Certifying the spin gap of the undecapentaenyl radical in the Hubbard model

The molecule is C₁₁H₁₃, with the SMILES [CH2]C=CC=CC=CC=CC=C. Its 11 carbons, numbered in that order, have one π orbital each, and the 10 bonds are 1–2–…–11. The Hamiltonian is H = −t Σ hᵢⱼ + U Σ nᵢ↑nᵢ↓, where hᵢⱼ = Σσ (c†ᵢσ cⱼσ + h.c.) hops along a bond. Here t = 1 and U = 4, so energies are in units of t.

For 11 π electrons in this finite lattice model, E(S) is the lowest energy with total spin S. Which spin lies lowest, and by how much?

Bounds are rounded outwards (lower ones down, upper ones up). Gaps and percentages come from the rounded numbers.

The Hückel levels are ±1.932, ±1.732, ±1.414, ±1, ±0.518 and 0, so 11 free electrons leave an open shell, with one in the orbital at 0. That level is spanned by |1⟩ − |3⟩ + |5⟩ − |7⟩ + |9⟩ − |11⟩. Atoms 1, 3, 5, 7, 9 and 11 form one sublattice, against five in the other, so Lieb's theorem gives S = 1/2, but not the size of the gap. The table has the first four of the six possible spins.

S | multiplets | free electrons | E(S) ≤ (Lanczos vector)
1/2 | 104,544 | −13.19 | −5.897
3/2 | 81,675 | −12.16 | −5.393
5/2 | 24,200 | −10.16 | −4.437
7/2 | 2,904 | −7.33 | −3.140

The trial states suggest Δ = E(3/2) − E(1/2) ≈ 0.504, but a positive lower bound on Δ needs a lower bound on E(3/2) above −5.897. We minimize ⟨H⟩ over moments for which ⟨A†B⟩ is a positive semidefinite matrix, and verify the dual solution in interval arithmetic. The sector enters as ⟨A†Z⟩ = 0 for Z = Σnᵢ − 11 and the total Sᶻ − S and S⁺, which annihilate a multiplet's top state. Moments are averaged over particle–hole conjugation and the symmetry (1↔11, 2↔10, 3↔9, 4↔8, 5↔7). Rung 0 draws A and B from 1, cᵢσ, nᵢ, nᵢ↑nᵢ↓, cᵢ↑cᵢ↓ and the spins Sᵢ, and each later rung adds a family, all together with adjoints, spin-rotated images and i ↔ j.

rung | added | moments | seconds | E(1/2) ≥ | E(3/2) ≥ | Δ ≥ | Δ ≤
0 | – | 247 and 247 | 0.4 | −13.192 | −12.157 | −6.260 | 7.799
1 | nᵢ↓cᵢ↑ on the 11 atoms | 332 and 332 | 0.5 | −6.766 | −6.164 | −0.267 | 1.373
2 | Sᶻᵢcⱼ↑ + S⁻ᵢcⱼ↓ on the 10 bonds | 612 and 612 | 1.7 | −6.294 | −5.739 | 0.158 | 0.901
3 | Sᶻᵢcₖ↑ + S⁻ᵢcₖ↓ on the 9 pairs i, k two bonds apart | 1008 and 1008 | 4.8 | −6.152 | −5.668 | 0.229 | 0.759
4 | c†ᵢσ cⱼσ′ and cᵢσ cⱼσ′ on the 10 bonds | 1385 and 1385 | 10 | −6.142 | −5.659 | 0.238 | 0.749
5 | nᵢcⱼ↑ on the 10 bonds | 1918 and 1918 | 24 | −6.129 | −5.621 | 0.276 | 0.736
6 | c†ⱼ↓cᵢ↑cᵢ↓ on the 10 bonds | 2595 and 2595 | 49 | −6.059 | −5.557 | 0.340 | 0.666

Rung 2 is the first to prove Δ > 0, and the last bracket is 65% as wide as the expected gap. For the other spins, rung 1 without the condition on S⁺ gives E(S) ≥ −5.151 for all S ≥ 5/2. So the ground state is a doublet, and these bounds put every other spin at least 0.340 higher. The differences of each rung's two lower bounds, 0.602, 0.555, 0.484, 0.483, 0.508 and 0.502 from rung 1 on, are only estimates. At rung 5, a rotation-invariant mixture with only ⟨S²⟩ ≥ 15/4 has 922 moments and gives E(3/2) ≥ −6.134, a loss of 0.513. Keeping Sᶻ = 3/2 but dropping the condition on S⁺ gives −5.621, with no loss at these digits.

Some uncertified moments at rung 6, beside the symmetry-averaged trial states', are:

moment | S = 1/2, optimum | S = 1/2, trial | S = 3/2, optimum | S = 3/2, trial
⟨Sᶻ₁⟩ | 0.140 | 0.141 | 0.306 | 0.321
⟨Sᶻ₂⟩ | −0.049 | −0.071 | −0.005 | −0.049
⟨Sᶻ₃⟩ | 0.121 | 0.157 | 0.172 | 0.203
⟨Sᶻ₄⟩ | −0.050 | −0.093 | 0.117 | 0.126
⟨Sᶻ₅⟩ | 0.110 | 0.166 | 0.076 | 0.039
⟨Sᶻ₆⟩ | −0.046 | −0.100 | 0.168 | 0.224
⟨h₁₂⟩ | 1.181 | 1.241 | 0.912 | 0.942
⟨h₂₃⟩ | 0.862 | 0.791 | 1.021 | 1.057
⟨h₃₄⟩ | 1.057 | 1.077 | 0.792 | 0.663
⟨h₄₅⟩ | 0.960 | 0.906 | 1.030 | 1.101
⟨h₅₆⟩ | 1.003 | 0.989 | 0.890 | 0.824
electrons per orbital at −1.000 | 1.704 | 1.679 | 1.586 | 1.618
electrons per orbital at −0.518 | 1.519 | 1.535 | 1.168 | 1.116
electrons per orbital at 0.000 | 1.000 | 1.000 | 1.000 | 1.000
electrons per orbital at 0.518 | 0.481 | 0.465 | 0.832 | 0.884
electrons per orbital at 1.000 | 0.296 | 0.321 | 0.414 | 0.382

For other values of U the first rungs give these lower bounds on Δ.

U | E(1/2) ≤ | E(3/2) ≤ | difference | rung 1 | rung 2 | rung 3 | rung 4 | rung 5 | rung 6
1 | −10.703 | −9.847 | 0.856 | 0.685 | 0.768 | 0.785 | 0.792 | 0.812 | 0.832
2 | −8.670 | −7.956 | 0.714 | 0.258 | 0.500 | 0.530 | 0.543 | 0.581 | 0.631
8 | −3.369 | −3.076 | 0.293 | −0.386 | −0.029 | 0.092 | 0.096 | 0.112 | 0.150
16 | −1.756 | −1.603 | 0.153 | −0.237 | −0.051 | 0.050 | 0.053 | 0.057 | 0.066